A static Holstein distortion of the spinless t–V model on the chain of corner-sharing tetrahedra at n = 1/2

Spinless fermions move on an infinite one-dimensional lattice with sites A, B, C, D, E and F in each cell. Each cell's bonds, with the far end's cell offset in brackets, are of three types:
  α: A–B, A–C, B–D, C–D, D–E, D–F, E–A(1), F–A(1)
  β: A–D, D–A(1)
  γ: B–C, E–F
Coordination numbers are 6 for A and D, and 3 for B, C, E and F.

  H = Σ_bonds [−t T_ij + V q_i q_j],

with T_ij = c†_i c_j + h.c. and q_i = n_i − ½. Here t = 1 and V = 1. There are n = 1/2 fermions per site, or 3 per cell, and e is the ground-state energy per site. A static distortion adds u n_i to H on B and C, and subtracts it on E and F, at an elastic cost Ku² per site, with |u| ≤ 4. For which K does the minimum of Φ = e(u) + Ku² provably lie at u ≠ 0, and where?

Bounds on e, Φ and |u| are rounded outwards (lower ones down, upper ones up), and the limits on K down. Gaps come from the printed numbers.

Lower bounds come from Anderson's argument. In a symmetry-averaged state equivalent terms have equal means, so one cell of H − μ Σ q_i has the same mean as any cluster operator h with the same total coefficient for each type of term. That mean is at least the lowest level of h over all particle numbers, or the sum of these if several clusters share h. The equivalent sites are A ~ D and B ~ C ~ E ~ F. At u ≠ 0 only the symmetries that keep the distortion count, so some types split. The coefficients are optimized on the sites A0 B0 C0 D0 E0 F0 (I) and B0 C0 D0 E0 F0 A1 (II), and then on A0 B0 C0 D0 E0 F0 A1 B1 C1 D1 E1 F1 A2, there with T_ij and q_i q_j allowed on further pairs, in 6 s a point. Sites are named by position, so B1 is site B of cell 1. Upper bounds are from matrix-product states of bond dimension up to 36. The gap between the two is given relative to the energy 0.7890 that the undistorted trial state gains over uncorrelated sites, filled at random. At u = 0 these have energy 0.

At u = 0, with sites numbered from 1 as listed, the coefficients on six sites, at μ = 0.88, round to
  h on I = −1.84(T_12 + T_13)/2 − 2.01(T_24 + T_34)/2 − 0.25(T_45 + T_46)/2 − 1.02 T_14 − 1.01 T_23 − 0.01 T_56 + 0.28(q_1 q_2 + q_1 q_3)/2 + 1.78(q_2 q_4 + q_3 q_4)/2 + 2.03(q_4 q_5 + q_4 q_6)/2 + 1.02 q_1 q_4 + 0.37 q_2 q_3 + 0.65 q_5 q_6 − 0.49 q_1 − 0.41 q_4 − 1.74(q_2 + q_3)/2 − 0.06(q_5 + q_6)/2.
  h on II = −0.24(T_13 + T_23)/2 − 1.91(T_34 + T_35)/2 − 1.75(T_46 + T_56)/2 − 0.98 T_36 − 0.01 T_12 − 0.97 T_45 + 1.94(q_1 q_3 + q_2 q_3)/2 + 1.7(q_3 q_4 + q_3 q_5)/2 + 0.27(q_4 q_6 + q_5 q_6)/2 + 0.98 q_3 q_6 + 0.62 q_1 q_2 + 0.36 q_4 q_5 − 0.4 q_3 − 0.46 q_6 − 0.06(q_1 + q_2)/2 − 1.66(q_4 + q_5)/2.
With 0, 1, 2, … fermions the lowest levels are about 2.88, −1.97, −2.592, −2.601, −2.599, −2.50, 0.18 on I; 2.76, −1.88, −2.480, −2.484, −2.475, −2.38, 0.18 on II. The proved minima give e ≥ [−2.6013 − 2.4836]/6 ≥ −0.8475. A separate certificate, not shown, has less rounded coefficients, and its own minima over all particle numbers give −0.8456.

At u = 2, the coefficients on six sites, at μ = 0.07, round to
  h on I = −1.04(T_12 + T_13)/2 − 1.1(T_24 + T_34)/2 − T_14 − 1.11 T_23 − 0.02(T_45 + T_46)/2 + 0.36 T_56 + 1.2(q_1 q_2 + q_1 q_3)/2 + 1.59(q_2 q_4 + q_3 q_4)/2 + q_1 q_4 + 0.81 q_2 q_3 + 0.45(q_4 q_5 + q_4 q_6)/2 + 0.93 q_5 q_6 + 1.62(q_2 + q_3)/2 − 1.64(q_5 + q_6)/2 − 0.17 q_1 − 0.16 q_4.
  h on II = −1.86(T_13 + T_23)/2 + 0.11 T_12 − 2.29(T_34 + T_35)/2 − 1.69(T_46 + T_56)/2 − 1.36 T_45 − T_36 + 1.21(q_1 q_3 + q_2 q_3)/2 + 0.19 q_1 q_2 + 2.25(q_3 q_4 + q_3 q_5)/2 + 1.3(q_4 q_6 + q_5 q_6)/2 + 0.07 q_4 q_5 + q_3 q_6 + 2.24(q_1 + q_2)/2 − 2.5(q_4 + q_5)/2 + 0.79 q_3 − 0.6 q_6.
The levels are about 1.67, −1.48, −3.146, −3.174, −3.166, −1.70, 1.32 on I; 1.54, −3.64, −4.13, −4.186, −3.71, −2.78, 1.47 on II. The proved minima give e ≥ [−3.1738 − 4.1859]/6 ≥ −1.2267.

The table's other lower bounds, including all those on 13 sites, come from separate certificates that are not shown. Unless stated otherwise, what follows uses the better lower bound in each row.
u | lower bound, 6 sites | lower bound, 13 sites | upper bound | gap
0 | −0.8456 | −0.7917 | −0.7890 | 0.34%
0.25 | −0.8564 | −0.8260 | – | –
0.5 | −0.8954 | −0.8660 | −0.8658 | 0.025%
1 | −0.9889 | −0.9559 | −0.9557 | 0.025%
1.5 | −1.1007 | −1.0582 | −1.0580 | 0.025%
2 | −1.2267 | −1.1717 | −1.1714 | 0.038%
2.5 | −1.3626 | −1.2946 | −1.2942 | 0.051%
3 | −1.5056 | −1.4253 | −1.4248 | 0.063%
4 | −1.8051 | −1.7047 | – | –

The lattice distorts if some trial state has Φ below the lower bound at u = 0:
  u = 0.5: (−0.7917 + 0.8658)/0.5² proves it for K < 0.296
  u = 1: (−0.7917 + 0.9557)/1² proves it for K < 0.164
  u = 1.5: (−0.7917 + 1.0580)/1.5² proves it for K < 0.118
  u = 2: (−0.7917 + 1.1714)/2² proves it for K < 0.094
  u = 2.5: (−0.7917 + 1.2942)/2.5² proves it for K < 0.080
  u = 3: (−0.7917 + 1.4248)/3² proves it for K < 0.070
So u ≠ 0 for every K < 0.296. The bound from six sites would reach K < 0.110. If the trial energy at u = 0 were exact, the limit would be 0.307.

A symmetry reverses u, and e is concave in u since H is linear in it. So between grid points e lies above the chords of the lower bounds. At K = 0.24 the best trial state has Φ ≤ −0.8658 + 0.24 × 0.5² ≤ −0.8058.
range of u | slope of the chord | Φ is at least | verdict
0 to 0.25 | −0.1372 | −0.8110 | possible
0.25 to 0.5 | −0.16 | −0.8127 | possible
0.5 to 1 | −0.1798 | −0.8060 | possible
1 to 1.5 | −0.2046 | −0.7159 | excluded
1.5 to 2 | −0.227 | −0.5182 | excluded
2 to 2.5 | −0.2458 | −0.2117 | excluded
2.5 to 3 | −0.2614 | 0.2054 | excluded
3 to 4 | −0.2794 | 0.7347 | excluded
Solving for the crossings, and rounding outwards, leaves 0.13 ≤ |u| ≤ 0.51.

At K = 0.16, u = 0.5 gives Φ ≤ −0.8258, which leaves 0.46 ≤ |u| ≤ 0.64. At K = 0.5, u = 0 gives Φ ≤ −0.7890, which leaves |u| ≤ 0.3. At K = 1, u = 0 gives Φ ≤ −0.7890, which leaves |u| ≤ 0.16.